The saturation field of a Heisenberg magnet on a graph of five sites and seven bonds

Site i has spin sᵢ and spin vector Sᵢ (ħ = 1). When −BΣᵢ Sᵢᶻ is added, the fully polarized state is a ground state exactly when B ≥ B*. Enclose B* for
  (a) H = 2S₁·S₂ + 2S₁·S₃ + 2S₁·S₄ + 2S₂·S₃ + 2S₂·S₄ + 2S₃·S₄ + S₄·S₅, with all spins 1/2
  (b) H = S₁·S₂ + S₁·S₃ + S₁·S₄ + S₂·S₃ + S₂·S₄ + S₃·S₄ + S₄·S₅, with all spins 3/2
  (c) H = 2S₁·S₂ + 2S₁·S₃ + S₁·S₄ + 2S₂·S₃ + S₂·S₄ + S₃·S₄ + 2S₄·S₅, with all spins 1
  (d) H = 2S₁·S₂ + 2S₁·S₃ + 2S₁·S₄ + 2S₂·S₃ + 2S₂·S₄ + 2S₃·S₄ + S₄·S₅, with spin 3/2 on sites 1, 2, 3 and 5; 1 on site 4

Bounds are rounded outwards (lower ones down, upper ones up). Percentages come from the rounded numbers as printed.

(a) Put nᵢ = sᵢ − Sᵢᶻ ≥ 0 and let J be the couplings. Counted from the polarized state, the energy is Σ Jnᵢnⱼ + Σ (B − Σⱼ Jsⱼ)nᵢ plus the transverse exchange. With |A|² = A†A, that exchange is the cross part of W/2, where
  W = (1/8)|S₄⁺ + 8S₅⁺|² + (1/3)|3S₁⁺ + 2S₂⁺ + 2S₃⁺ + 2S₄⁺|² + (1/15)|5S₂⁺ + 2S₃⁺ + 2S₄⁺|² + (1/35)|7S₃⁺ + 2S₄⁺|² + (9/56)|S₄⁺|².
The rest of W is Σ κᵢSᵢ⁻Sᵢ⁺, and Sᵢ⁻Sᵢ⁺ = nᵢ(2sᵢ + 1 − nᵢ) ≤ 2sᵢnᵢ. Both W and Σ Jnᵢnⱼ are nonnegative and can be dropped. So no number of flips lowers the energy once B ≥ Σⱼ Jsⱼ + κᵢsᵢ at every site:
site | Σⱼ Jsⱼ | κᵢ | field
1 | 3 | 3 | 9/2
2 | 3 | 4/3 + 5/3 = 3 | 9/2
3 | 3 | 4/3 + 4/15 + 7/5 = 3 | 9/2
4 | 7/2 | 1/8 + 4/3 + 4/15 + 4/35 + 9/56 = 2 | 9/2
5 | 1/2 | 8 | 9/2
So B* ≤ 9/2.

One magnon, made by Σ uᵢSᵢ⁻, lowers the energy if B < Σ Jsᵢsⱼ(uᵢ − uⱼ)²/Σ sᵢuᵢ². With u = (−2, −2, −2, 7, −1),
  B* ≥ [(3/2)·9² + (1/4)·8²]/[(3/2)·2² + (1/2)·7² + (1/2)·1²] = 275/62 ≥ 4.4354.

Hence 4.4354 ≤ B* ≤ 4.5, a gap of 1.5% of the lower bound. Numerically (uncertified) B* ≈ 4.4365, so the upper bound has 98% of the slack.

(b) Now
  W = (1/4)|S₄⁺ + 4S₅⁺|² + (1/2)|2S₁⁺ + S₂⁺ + S₃⁺ + S₄⁺|² + (1/4)|2S₂⁺ + 2S₃⁺ + S₄⁺|² + (1/2)|S₂⁺ − S₃⁺|².
It is enough that B reach these fields:
site | Σⱼ Jsⱼ | κᵢ | field
1 | 9/2 | 2 | 15/2
2 | 9/2 | 1/2 + 1 + 1/2 = 2 | 15/2
3 | 9/2 | 1/2 + 1 + 1/2 = 2 | 15/2
4 | 6 | 1/4 + 1/2 + 1/4 = 1 | 15/2
5 | 3/2 | 4 | 15/2
So B* ≤ 15/2.

With u = (−1, −1, −1, 4, −1),
  B* ≥ [9·5²]/[6·1² + (3/2)·4²] = 15/2 = 7.5. The bounds meet, so B* = 15/2 = 7.5.

(c) Now
  W = (1/5)|2S₄⁺ + 5S₅⁺|² + (1/2)|2S₁⁺ + 2S₂⁺ + 2S₃⁺ + S₄⁺|² + (7/10)|S₄⁺|².
It is enough that B reach these fields:
site | Σⱼ Jsⱼ | κᵢ | field
1 | 5 | 2 | 7
2 | 5 | 2 | 7
3 | 5 | 2 | 7
4 | 5 | 4/5 + 1/2 + 7/10 = 2 | 7
5 | 2 | 5 | 7
So B* ≤ 7.

With u = (2, −1, −1, 0, 0),
  B* ≥ [4·3² + 2² + 2·1²]/[2² + 2·1²] = 7. The bounds meet, so B* = 7.

(d) Now
  W = (1/69)|3S₄⁺ + 23S₅⁺|² + (1/3)|3S₁⁺ + 2S₂⁺ + 2S₃⁺ + 2S₄⁺|² + (1/15)|5S₂⁺ + 2S₃⁺ + 2S₄⁺|² + (1/35)|7S₃⁺ + 2S₄⁺|² + (25/161)|S₄⁺|².
It is enough that B reach these fields:
site | Σⱼ Jsⱼ | κᵢ | field
1 | 8 | 3 | 25/2
2 | 8 | 4/3 + 5/3 = 3 | 25/2
3 | 8 | 4/3 + 4/15 + 7/5 = 3 | 25/2
4 | 21/2 | 3/23 + 4/3 + 4/15 + 4/35 + 25/161 = 2 | 25/2
5 | 1 | 23/3 | 25/2
So B* ≤ 25/2.

With u = (−1, −1, −1, 5, 0),
  B* ≥ [9·6² + (3/2)·5²]/[(9/2)·1² + 5²] = 723/59 ≥ 12.2542.

Hence 12.2542 ≤ B* ≤ 12.5, a gap of 2.0% of the lower bound. Numerically B* ≈ 12.3681, so the upper bound has 54% of the slack.